When does the ion-sphere potential first bind in four dimensions, ℓ = 0? Pointwise and averaged bounds

Take H = −∇² − g v(r) (ħ = 1, mass ½) in the continuum in four dimensions, with v(r) = 1/r − 3/2 + r²/2 for r < 1 and v = 0 beyond. Bound states with ℓ = 0 appear at g = g₁, g₂, …. Write the radial function at zero energy as f, and bound g₁ by iterating from f₀ = 1. Compare the start 1 − r²/2, and the case of ℓ = 1.

Bounds are rounded outwards (lower ones down, upper ones up), and Temple's parameter ρ is rounded down. Errors and gaps come from the printed numbers.

Let h = Gf be the bounded solution of −h″ − 3h′/r = v f on r ≤ 1 with h′(1) = −2h(1), which joins on to the radial function 1/r² outside. G has a positive kernel and eigenvalues 1/gⱼ, so g₁ lies between the extremes of f/Gf for any positive f (Collatz–Wielandt). Put fₙ₊₁ = Gfₙ.

v f₀ = 1/r − 3/2 + r²/2
f₁ = 3/16 − r/3 + 3r²/16 − r⁴/48
f₀/f₁ has its minimum 1/(3/16) = 16/3 ≈ 5.3333 at r = 0, and has its maximum 1/(1/48) = 48 at r = 1. Indeed f₀ − (16/3)f₁ = r(16 − 9r + r³)/9 ≥ 0.
v f₁ = 3/(16r) − 59/96 + 11r/16 − 3r²/16 − 3r³/16 + r⁴/8 − r⁶/96
f₂ = 57/2560 − r/16 + 59r²/768 − 11r³/240 + r⁴/128 + 3r⁵/560 − r⁶/384 + r⁸/7680
f₁/f₂ has its minimum (3/16)/(57/2560) = 160/19 ≈ 8.4211 at r = 0, and has its maximum (1/48)/(13/8960) = 560/39 ≈ 14.359 at r = 1.
v f₂ = 57/(2560r) − 491/5120 + 131r/768 − 2303r²/15360 + 29r³/640 + 1723r⁴/53760 − 451r⁵/13440 + r⁶/128 + 151r⁷/53760 − 23r⁸/15360 + r¹⁰/15360
f₃ = 150547/67737600 − 19r/2560 + 491r²/40960 − 131r³/11520 + 2303r⁴/368640 − 29r⁵/22400 − 1723r⁶/2580480 + 451r⁷/846720 − r⁸/10240 − 151r⁹/5322240 + 23r¹⁰/1843200 − r¹²/2580480
f₂/f₃ has its minimum (57/2560)/(150547/67737600) = 1508220/150547 ≈ 10.018 at r = 0, and has its maximum (13/8960)/(10223/85155840) = 123552/10223 ≈ 12.086 at r = 1. Then f₄ is found in the same way, but not written out.

G is symmetric, so aᵢ₊ⱼ = ∫₀¹ r³ v fᵢ fⱼ dr depends only on i + j, and each aₖ/aₖ₊₁ is a Rayleigh quotient above g₁.
a₀ = 1/3 − 3/8 + 1/12 = 1/24 ≈ 0.04166667
a₁ = 1/16 − 59/384 + 11/80 − 1/32 − 3/112 + 1/64 − 1/960 = 13/4480 ≈ 0.002901786, a₀/a₁ = 560/39 ≈ 14.35897
a₂ = 10223/42577920 ≈ 0.0002401010, a₁/a₂ = 123552/10223 ≈ 12.08569
a₃ ≈ 0.0000207992269, a₂/a₃ = 15947880/1381517 ≈ 11.54375
a₄ ≈ 1.82812996×10⁻⁶, a₃/a₄ ≈ 11.37732

Temple's inequality needs a number ρ ≤ g₂. Here Tr G = ∫₀¹ r v dr/2 = 3/16 = 0.1875, so g₁ ≤ a₁/a₂ ≤ 12.09 gives g₂ ≥ 1/(3/16 − 1/12.09) ≥ 9.54, which is no use, being below g₁. Likewise Tr G² = 3/320 = 0.009375 gives g₂ ≥ 19.8. With ρ = 19.8, g₁ ≥ (ρaₖ₊₁ − aₖ)/(ρaₖ₊₂ − aₖ₊₁) if the numerator is positive, and k = 0 gives about 0.0157887/0.00185221. The row for fₙ gives the extremes of fₙ₋₁/fₙ, and then Temple's lower and Rayleigh's upper bound from the unrounded moments up to a₂ₙ, each pair with its relative gap.

iterate | least ratio | greatest | gap/g₁ | Temple | Rayleigh | gap/g₁
f₁ | 5.3 | 48.0 | 378% | 8.5 | 12.09 | 32%
f₂ | 8.4 | 14.4 | 53% | 11.15 | 11.378 | 2.0%
f₃ | 10.0 | 12.09 | 19% | 11.275 | 11.302 | 0.24%
f₄ | 10.76 | 11.55 | 7.0% | 11.2883 | 11.2918 | 0.031%

A validated node count gives 11.29029 < g₁ < 11.29030, and g₂ ≈ 30.86. Measured from the middle of that interval, the last step divided the least ratio's error by 2.4 and Rayleigh's by 7.8. Knowing g₂ ≥ 30.8 would raise Temple's bound at f₂ to 11.279, and cut its error from 1.2% to 0.10%.

Starting instead from f₀ = 1 − r²/2:
v f₀ = 1/r − 3/2 − r/2 + 5r²/4 − r⁴/4
f₁ = 17/96 − r/3 + 3r²/16 + r³/30 − 5r⁴/96 + r⁶/192
f₀/f₁ has its minimum 1/(17/96) = 96/17 ≈ 5.6471 at r = 0, and has its maximum (1/2)/(17/960) = 480/17 ≈ 28.235 at r = 1. Indeed f₀ − (96/17)f₁ = r(320 − 265r − 32r² + 50r³ − 5r⁵)/170 ≥ 0.
v f₁ = 17/(96r) − 115/192 + 11r/16 − 51r²/320 − 43r³/160 + 11r⁴/64 + 7r⁵/320 − 13r⁶/384 + r⁸/384
f₂ = 1049/51200 − 17r/288 + 115r²/1536 − 11r³/240 + 17r⁴/2560 + 43r⁵/5600 − 11r⁶/3072 − r⁷/2880 + 13r⁸/30720 − r¹⁰/46080
f₁/f₂ has its minimum (17/96)/(1049/51200) = 27200/3147 ≈ 8.6432 at r = 0, and has its maximum (17/960)/(13/10080) = 357/26 ≈ 13.731 at r = 1.
a₀ = 1/3 − 3/8 − 1/5 + 1/3 + 1/28 − 7/64 + 1/80 = 41/1344 ≈ 0.03050595
a₁ = 453/197120 ≈ 0.002298093, a₀/a₁ = 18040/1359 ≈ 13.27447
a₂ ≈ 0.00019365116, a₁/a₂ ≈ 11.86718
So a₁/a₂ gives g₁ ≤ 11.87, an error of 5.1% instead of 7.1%, and f₁/f₂ lies between 8.6 and 13.8, a gap of 46% instead of 53%.

For ℓ = 1, the radial function is r f, −h″ − 5h′/r = v f with h′(1) = −4h(1), and aᵢ₊ⱼ = ∫₀¹ r⁵ v fᵢ fⱼ dr. From f₀ = 1:
v f₀ = 1/r − 3/2 + r²/2
f₁ = 3/32 − r/5 + r²/8 − r⁴/64
f₀/f₁ has its minimum 1/(3/32) = 32/3 ≈ 10.667 at r = 0, and has its maximum 1/(1/320) = 320 at r = 1. Indeed f₀ − (32/3)f₁ = r(64 − 40r + 5r³)/30 ≥ 0.
v f₁ = 3/(32r) − 109/320 + 17r/40 − 9r²/64 − 37r³/320 + 11r⁴/128 − r⁶/128
f₂ = 1549/307200 − 3r/160 + 109r²/3840 − 17r³/840 + 9r⁴/2048 + 37r⁵/14400 − 11r⁶/7680 + r⁸/12288
f₁/f₂ has its minimum (3/32)/(1549/307200) = 28800/1549 ≈ 18.593 at r = 0, and has its maximum (1/320)/(17/322560) = 1008/17 ≈ 59.294 at r = 1.
a₀ = 1/5 − 1/4 + 1/16 = 1/80 = 0.0125
a₁ = 3/160 − 109/1920 + 17/280 − 9/512 − 37/2880 + 11/1280 − 1/1536 = 17/80640 ≈ 0.0002108135, a₀/a₁ = 1008/17 ≈ 59.29412
a₂ ≈ 4.98089286×10⁻⁶, a₁/a₂ = 31116800/735197 ≈ 42.32444
a₃ ≈ 1.32648428×10⁻⁷, a₂/a₃ ≈ 37.54958
a₄ ≈ 3.71725359×10⁻⁹, a₃/a₄ ≈ 35.68452
Tr G³ = 32971/1083801600 ≈ 0.000030422 and g₁ ≤ a₁/a₂ ≤ 42.33 allow ρ = 38.7. Temple's quotient at f₂ is about (1.52601×10⁻⁷)/(1.12093×10⁻⁸), so the moments give 13.6 ≤ g₁ ≤ 35.7, while f₁/f₂ lies between 18.5 and 59.3. These gaps are 65% and 120% of the node count's g₁ ≈ 34.04.